A waveguide of width 2 with two bulges

x | 0 | 4 | 7 | 10 | 14 | 17 | 23 | 24 | 27 | 33
ceiling | 2 | 1 | 2 | −1 | 0 | 1 | 3 | 2 | −1 | −2
floor | 0 | −1 | −1 | −2 | −1 | 0 | −1 | 0 | −2 | −4

Two hard walls run straight between these heights, and level beyond them. Bound the eigenvalues λₙ of −∇² below the continuum.

Bounds are rounded outwards (lower ones down, upper ones up), and all levels with the potential V are rounded down. Gaps and percentages come from the printed numbers.

The continuum's edge is π²/4 = 2.467401. A cross-section of width w costs at least V = π²/w², so the lowest level of −f″ + Vf is a lower bound. Trial states f(x) times the local transverse ground state instead see W = V + (π²(a² + ab + b²)/3 + (a − b)²/4)/w², where a and b are the floor's and ceiling's slopes. So every level of −f″ + Wf is an upper bound (Born–Huang).

x | w | a, b | Ww²
0 to 4 | 2 | −1/4, −1/4 | 17π²/16 = 10.49
4 to 7 | 2 to 3 | 0, 1/3 | 28π²/27 + 1/36 = 10.26
7 to 10 | 3 to 1 | −1/3, −1 | 40π²/27 + 1/9 = 14.73
10 to 14 | 1 | 1/4, 1/4 | 17π²/16 = 10.49
14 to 17 | 1 | 1/3, 1/3 | 10π²/9 = 10.97
17 to 23 | 1 to 4 | −1/6, 1/3 | 37π²/36 + 1/16 = 10.21
23 to 24 | 4 to 2 | 1, −1 | 4π²/3 + 1 = 14.16
24 to 27 | 2 to 1 | −2/3, −1 | 46π²/27 + 1/36 = 16.84
27 to 33 | 1 to 2 | −1/3, −1/6 | 115π²/108 + 1/144 = 10.52

At the energy edge − κ², the solution that decays on the left starts with f′/f = κ. By Sturm, a level lies lower exactly if f has a node or ends with f′/f < −κ. In unit steps, integrate with each step's least V at κ = 1.2, and with its largest W at κ = 0.9. The integration carries unrounded values.

to x | w there | least V | f′/f | largest W | f′/f
1 | 2 | 2.467 | 1.200 | 2.622 | 0.970
2 | 2 | 2.467 | 1.200 | 2.622 | 0.980
3 | 2 | 2.467 | 1.200 | 2.622 | 0.982
4 | 2 | 2.467 | 1.200 | 2.622 | 0.982
5 | 7/3 | 1.813 | 0.933 | 2.566 | 0.957
6 | 8/3 | 1.388 | 0.684 | 1.885 | 0.618
7 | 3 | 1.097 | 0.451 | 1.443 | 0.232
8 | 7/3 | 1.097 | 0.360 | 2.706 | 0.870
9 | 5/3 | 1.813 | 0.767 | 5.304 | 1.878
10 | 1 | 3.553 | 1.544 | 14.733 | 3.614
11 | 1 | 9.870 | 2.969 | 10.486 | 2.973
12 | 1 | 9.870 | 2.974 | 10.486 | 2.971
13 | 1 | 9.870 | 2.974 | 10.486 | 2.971
14 | 1 | 9.870 | 2.974 | 10.486 | 2.971
15 | 1 | 9.870 | 2.974 | 10.966 | 3.051
16 | 1 | 9.870 | 2.974 | 10.966 | 3.051
17 | 1 | 9.870 | 2.974 | 10.966 | 3.051
18 | 3/2 | 4.386 | 1.855 | 10.206 | 2.924
19 | 2 | 2.467 | 1.248 | 4.536 | 1.727
20 | 5/2 | 1.579 | 0.833 | 2.552 | 1.033
21 | 3 | 1.097 | 0.497 | 1.633 | 0.494
22 | 7/2 | 0.806 | 0.167 | 1.134 | −0.090
23 | 4 | 0.617 | −0.260 | 0.833 | −1.437
24 | 2 | 0.617 | −1.058 | 3.540 | −2.896
25 | 5/3 | 2.467 | −0.219 | 6.063 | node
26 | 4/3 | 3.553 | 1.424 | 9.474 | –
27 | 1 | 5.552 | 2.115 | 16.843 | –
28 | 7/6 | 7.251 | 2.492 | 10.516 | –
29 | 4/3 | 5.552 | 2.132 | 7.726 | –
30 | 3/2 | 4.386 | 1.840 | 5.915 | –
31 | 5/3 | 3.553 | 1.599 | 4.674 | –
32 | 11/6 | 2.936 | 1.394 | 3.786 | –
33 | 2 | 2.467 | 1.216 | 3.129 | –

The first ends above −1.2 with no node, so no level is below 1.027. The second has a node, so λ₁ ≤ 1.658. These and finer steps give these levels, where with V only the first is a bound:

step | levels with V | with W
1 | 1.042, 1.518, 1.881, 2.336 | 1.654, 2.238
1/4 | 1.165, 1.660, 2.099, 2.466516 | 1.387, 1.995
1/32 | 1.212, 1.711, 2.182 | 1.330, 1.937, 2.3982

Cutting off a lead 1.5 widths down with a Robin wall of coefficient κ leaves a tail that costs at least its threshold minus κ². So λₙ is at least the smaller of that and the cut region's n-th level, which finite elements bound by Lehmann–Goerisch. The same functions, with tails that decay at the rate κ, give upper bounds. Binding is the edge minus the upper bound.

n | κ | lower | upper | binding/edge | gap/binding
1 | 1.081 | 1.29769 | 1.29770 | 47.4% | 0.00085%
2 | 0.7718 | 1.87146 | 1.87147 | 24.2% | 0.0017%
3 | 0.3634 | 2.33525 | 2.33527 | 5.36% | 0.015%

Neumann cuts at x = 0 and 33 leave level 4 at or above 2.645, so exactly three levels lie below the edge. Of the binding energies of the first three, in steps of 1/32, V gives 107%, 127% and 216%, and W gives 97%, 89% and 52%.